Ranking 5 shapes of H₅⁴⁺

Shape I: Sites 1–5 are fixed at (0,0,1), (1,0,0), (1,0,1), (1,1,1) and (2,1,1), in units of 2.2.
Shape II: Sites 1–5 are fixed at (0,1,0), (1,0,1), (2,1,0), (3,2,1) and (4,1,2), in units of 2.2/√3.
Shape III: Sites 1–5 are fixed at (0,1,1), (1,0,0), (2,1,1), (3,2,0) and (4,3,1), in units of 2.2/√3.
Shape IV: Sites 1–5 are fixed in the xy plane at (0,1), (1,0), (1,1), (1,2) and (2,1), in units of 2.2.
Shape V: Sites 1–5 are fixed in order around a regular pentagon of side 2.2 about the origin of the xy plane, with 1 on the x axis.
Each site holds a proton. An electron in ℝ³ has H = −½Δ − Σ Zᵢ/rᵢ in atomic units, Zᵢ being the 5 charges and rᵢ its distances to them. How do I, II, III, IV and V rank by the ground energy E, and by E + U with the nuclear repulsion U?

Bounds are rounded outwards (lower ones down, upper ones up). Differences and the percentage come from the printed bounds.

First, each one's point group, its repulsion, and the upper bound from an atomic orbital exp(−Zᵢrᵢ) on the best site:
I (C₁): U = 4/2.2 + 4/√9.68 + 1/√14.52 + 1/√24.2 is in [3.5695, 3.5696]. Site 3 feels the potential 3/2.2 + 1/3.11 ≈ 1.69, and gives E ≤ −2.12.
II (C₁): U = 4/2.2 + 1/√(19.36/3) + 2/√(38.72/3) + 2/√(53.24/3) + 1/√(96.8/3) is in [3.4193, 3.4194]. Site 3 feels the potential 2/2.2 + 1/2.54 + 1/3.59 ≈ 1.58, and gives E ≤ −2.03.
III (C₁): U = 4/2.2 + 1/√(19.36/3) + 2/√(38.72/3) + 1/√(53.24/3) + 1/√(91.96/3) + 1/√(96.8/3) is in [3.3625, 3.3626]. Site 3 is as in II.
IV (D₄h): U = 4/2.2 + 4/√9.68 + 2/4.4 is in [3.5583, 3.5584]. Site 3 feels the potential 4/2.2 ≈ 1.82, and gives E ≤ −2.24.
V (D₅h): U = 5/2.2 + 5/3.559675 is in [3.6773, 3.6774]. Site 1 feels the potential 2/2.2 + 2/3.56 ≈ 1.47, and gives E ≤ −1.93.

By Lieb's monotonicity theorem, E can't fall if none of the 10 distances shrinks.
E(II) ≤ E(III): going from one to the other stretches R₂₅ from 4.21 to 5.54.

Write E = −k²/2. Relative to −½Δ + k²/2, each k/rᵢ has the eigenvalue 1/n on the nth shell of Sturmians (hydrogen orbitals with exponent k) about its site. Raising these to 1/(N+1) past shell N can only strengthen the attraction, and dropping them only weaken it, so finite matrices enclose E (Birman–Schwinger). The table has these enclosures, and how many of the 10 pairs they order.
N | I | II | III | IV | V | by E | by E+U | time
2 | [−2.88, −1.49] | [−2.87, −1.41] | [−2.87, −1.40] | [−2.88, −1.47] | [−2.87, −1.47] | 0 | 0 | 50 ms
4 | [−2.35, −2.17] | [−2.27, −2.00] | [−2.26, −1.96] | [−2.37, −2.19] | [−2.32, −2.15] | 0 | 0 | 80 ms
6 | [−2.317, −2.281] | [−2.216, −2.163] | [−2.195, −2.129] | [−2.336, −2.304] | [−2.280, −2.243] | 8 | 5 | 0.2 s
9 | [−2.308, −2.296] | [−2.204, −2.189] | [−2.181, −2.165] | [−2.327, −2.316] | [−2.271, −2.258] | 10 | 10 | 3.2 s

With the best bounds above, the differences in E are I − IV in [0.008, 0.031], V − I in [0.025, 0.050], II − V in [0.054, 0.082] and III − II in [0.008, 0.039]. So IV < I < V < II < III. The widest enclosure is 12% of the least difference between IV and III, 0.135. Despite a smaller U, I binds the electron better than V, IV binds the electron better than I and IV binds the electron better than V. The single orbitals wrongly put II below V and III below V. The differences in E + U are II − III in [0.017, 0.049], IV − II in [0.000, 0.028], I − IV in [0.019, 0.043] and V − I in [0.132, 0.158]. So III < II < IV < I < V.